Diffusion coefficient of an exclusion process with neighbour-dependent hopping

Each site of an infinite chain is empty (0) or holds a particle (1). Strings of adjacent sites change at these rates:
0100 ⇌ 0010: 10 both ways
1101 ⇌ 1011: 1 both ways
In equilibrium the sites are independent, and 0, 1 have probabilities 2/3, 1/3. Particles are conserved, so there is no gap: if nothing else is conserved, hydrodynamics predicts that a wave of small wave number k relaxes at the rate Dk². Bound the Green–Kubo coefficient D.

Bounds are rounded outwards (lower ones down, upper ones up). Percentages come from the printed bounds, and the one after “at least” is rounded down.

The density is 1/3, and the particle number's variance per site is χ = 2/9. By the Varadhan–Spohn formula, Dχ is the infimum of ΣPc(d + δG)². The sum is over the forward moves, of probability P, rate c and particle displacement d, and δG is the change in any weighted count G of local patterns. G = 0 gives Dχ ≤ (8/81)(10) + (2/81) = 82/81, so D ≤ 41/9.

Upper bounds. Let N count a pattern, with * for any site. Scaling one count optimally removes b²/A, where b = ΣPc·d·δG and A = ΣPc·δG². For G = N(1*11) − N(11*1), the flux Pc splits by (d, δG) as (1, 0): 5170/6561, (1, 1): 1360/6561, (1, 2): 112/6561. The distinct gains from a pattern of up to 4 sites that contains no 0, alone or less its mirror image:
G | b | A | D ≤
N(1*11) | 88/729 | 272/2187 | 4.029
N(1*11) − N(11*1) | 176/729 | 1808/6561 | 3.604

Lower bounds. Take other reversible rates a, of either sign, on the same moves, such that forward minus backward rates in a window equal h(window less its last site) − h(window less its first). Then ΣPa·δG = 0 for every G, and Cauchy–Schwarz gives Dχ ≥ (ΣPad)²/Σ(Pa²/c).
With each rule padded to 4 sites, take a = 1 for 0100→0010, −1 for 1101→1011. Then h = [*1*] − [*11] + [1*1] − [11*], where brackets test a pattern. So Dχ ≥ (2/27)²/(14/405), and D ≥ 5/7.

Optimizing over all patterns, or all such rates, within a window:
sites | independent choices of a | D ≥ | D ≤ | seconds
2 | – | – | 4.556 | <0.01
3 | – | – | 4.556 | <0.01
4 | 1 | 0.7142 | 3.604 | <0.01
5 | – | – | 3.165 | 0.01
6 | 1 | 0.7142 | 2.787 | 0.02
7 | – | – | 2.511 | 0.1
8 | 2 | 0.7142 | 2.283 | 0.3
10 | 4 | 0.7142 | – | 0.9

So 5/7 ≤ D ≤ 2.283, a width of 69% of the upper bound. The uncorrelated estimate G = 0 is too high by at least 99%. With the same rates at other densities (a on 8 sites, G on 7):
density | bound from G = 0 | D ≥ | D ≤
1/19 | 8.978 | 8.652 | 8.845
1/7 | 7.368 | 5.434 | 6.594
3/5 | 1.960 | 0.1063 | 0.4739
9/11 | 1.000 | 0.6019 | 0.6263